A massless particle in a linear potential with an exponential centre: local-energy bounds for a nonlocal operator

In the continuum in three dimensions (ħ = c = 1), H = |p| + V(r), where |p| = √(−∇²) and V = r − 2e^(−3r). Bound the lowest level E for ℓ = 0, ℓ = 1 and ℓ = 3. Gaps are relative to the kinetic energy.

Bounds are rounded outwards (lower ones down, upper ones up). Gaps come from the printed numbers.

Dividing out r^ℓ turns each sector into the radial problem in D = 3 + 2ℓ dimensions. The kernel of |p| is negative off the diagonal, so Barta's inequality survives: E ≥ inf L, with L = V + (|p|ψ)/ψ, for any positive ψ. Take ψ = z^h Q(z), with z = a²/(a² + r²), h = (D + 1)/2 and a polynomial Q. Since z^h is the Poisson kernel, |p| acts on it by a derivative in a, and further derivatives give |p|z^(h+j) = z^h Tⱼ(z)/a, with T₀ = 2hz − 1 and Tⱼ₊₁ = Tⱼ + [Tⱼ/2 − (1 − z)(hTⱼ + zTⱼ′)]/(h + j). For each number of terms, a is chosen anew and linear programs choose Q, which is rounded to integers, and interval arithmetic proves each infimum. The tables show L at a few radii, the Ritz upper bound from the same functions, and the gap between the two bounds.

For ℓ = 0, D = 3, and the recursion starts with T₀ = −1 + 4z, T₁ = −1/4 − 2z + 6z², T₂ = −1/8 − z/2 − 3z² + 8z³ and T₃ = −5/64 − z/4 − 3z²/4 − 4z³ + 10z⁴.
- a = 0.8 and Q = 1 give L = V + (−5 + 20z)/4 ≥ 1.33, tightest at r ≈ 1.6. This ψ has ⟨|p|⟩ = 15/8 and ⟨V⟩ ≈ 0.26157.
- a = 0.8 and Q = 4 − z give L = V + (−75 + 360z − 120z²)/(16Q) ≥ 1.43, tightest at r ≈ 0 and 1.6.
- a = 0.8 and Q = 21 − 33z + 19z² give L = V + (−605 + 5620z − 10200z² + 6080z³)/(32Q) ≥ 1.91, tightest at r ≈ 0.52 and 1.6.
- a = 0.8 and Q = 101 − 167z − 41z² + 499z³ − 600z⁴ + 236z⁵ give L ≥ 1.979, tightest at r ≈ 0, 0.77 and 1.5.
- With four terms the search removed under 15% of the error, so no bound is listed.
terms | L(0.15) | L(0.5) | L(1) | L(2) | L(5) | lower | upper | gap | lower bound's time
1 | 2.45 | 2.40 | 1.60 | 1.43 | 3.87 | 1.33 | 2.137 | 60% | 9 ms
2 | 2.19 | 2.37 | 1.72 | 1.55 | 3.96 | 1.43 | 2.043 | 46% | 0.2 s
3 | 2.46 | 1.92 | 2.02 | 1.98 | 4.27 | 1.91 | 2.026 | 8.7% | 0.3 s
6 | 2.272 | 2.003 | 1.994 | 2.055 | 4.314 | 1.979 | 2.0192 | 3.0% | 0.4 s
With up to eight terms Ritz reaches 2.0169, which leaves a gap of 2.8% of the kinetic energy, itself about 1.34.

For ℓ = 1, D = 5, and the recursion starts with T₀ = −1 + 6z, T₁ = −1/6 − 2z + 8z², T₂ = −1/16 − 3z/8 − 3z² + 10z³ and T₃ = −1/32 − 3z/20 − 3z²/5 − 4z³ + 12z⁴.
- a = 1 and Q = 1 give L = V + (−1 + 6z) ≥ 2.19, tightest at r ≈ 1.9. This ψ has ⟨|p|⟩ = 5/2 and ⟨V⟩ ≈ 0.68116.
- a = 1.2 and Q = 2 + z give L = V + (−65 + 300z + 240z²)/(36Q) ≥ 2.37, tightest at r ≈ 0 and 2.0.
- a = 1.2 and Q = 15 − 27z + 17z² give L = V + (−925 + 11010z − 21360z² + 13600z³)/(96Q) ≥ 2.84, tightest at r ≈ 0, 1.0 and 1.7.
- a = 1.2 and Q = 48 + 95z − 760z² + 1514z³ − 1320z⁴ + 440z⁵ give L ≥ 2.889, tightest at r ≈ 0, 1.1 and 2.0.
- With four terms the search removed under 15% of the error, so no bound is listed.
terms | L(0.25) | L(0.8) | L(1.5) | L(3) | L(8) | lower | upper | gap | lower bound's time
1 | 3.95 | 3.28 | 2.32 | 2.60 | 7.09 | 2.19 | 3.182 | 62% | 8 ms
2 | 3.46 | 3.28 | 2.51 | 2.75 | 7.20 | 2.37 | 2.931 | 35% | 0.2 s
3 | 3.657 | 2.892 | 2.847 | 3.200 | 7.499 | 2.84 | 2.9242 | 5.3% | 0.3 s
6 | 3.302 | 2.905 | 2.902 | 3.137 | 7.356 | 2.889 | 2.9143 | 1.6% | 0.5 s
With up to eight terms Ritz reaches 2.9139, which leaves a gap of 1.6% of the kinetic energy, itself about 1.60.

For ℓ = 3, D = 9, and the recursion starts with T₀ = −1 + 10z, T₁ = −1/10 − 2z + 12z², T₂ = −1/40 − z/4 − 3z² + 14z³ and T₃ = −1/112 − z/14 − 3z²/7 − 4z³ + 16z⁴.
- a = 1.5 and Q = 1 give L = V + (−2 + 20z)/3 ≥ 3.59, tightest at r ≈ 2.5. This ψ has ⟨|p|⟩ = 3 and ⟨V⟩ ≈ 1.3600.
- a = 1.5 and Q = 14 − 35z + 25z² give L = V + (−89 + 1630z − 3960z² + 2800z³)/(12Q) ≥ 4, tightest at r ≈ 2.6.
- a = 1.5 and Q = 24 − 75z + 84z² − 31z³ give L = V + (−10261 + 207880z − 637680z² + 728000z³ − 277760z⁴)/(840Q) ≥ 4.037, tightest at r ≈ 2.5.
- a = 1.5 and Q = 87 − 213z − 134z² + 1045z³ − 1316z⁴ + 543z⁵ give L ≥ 4.066, tightest at r ≈ 1.5 and 2.4.
- With two terms the search removed under 15% of the error, so no bound is listed.
terms | L(0.4) | L(1.2) | L(2.5) | L(5) | L(12) | lower | upper | gap | lower bound's time
1 | 5.36 | 4.54 | 3.60 | 4.88 | 11.44 | 3.59 | 4.360 | 37% | 9 ms
3 | 6.746 | 4.018 | 4.001 | 5.149 | 11.599 | 4 | 4.1024 | 4.9% | 0.3 s
4 | 5.475 | 4.060 | 4.037 | 5.191 | 11.625 | 4.037 | 4.1013 | 3.1% | 0.4 s
6 | 7.072 | 4.092 | 4.068 | 5.190 | 11.614 | 4.066 | 4.0962 | 1.5% | 0.6 s
With up to eight terms Ritz reaches 4.0947, which leaves a gap of 1.4% of the kinetic energy, itself about 2.08.

The step from ℓ = 0 to ℓ = 1 is between 0.872 and 0.935.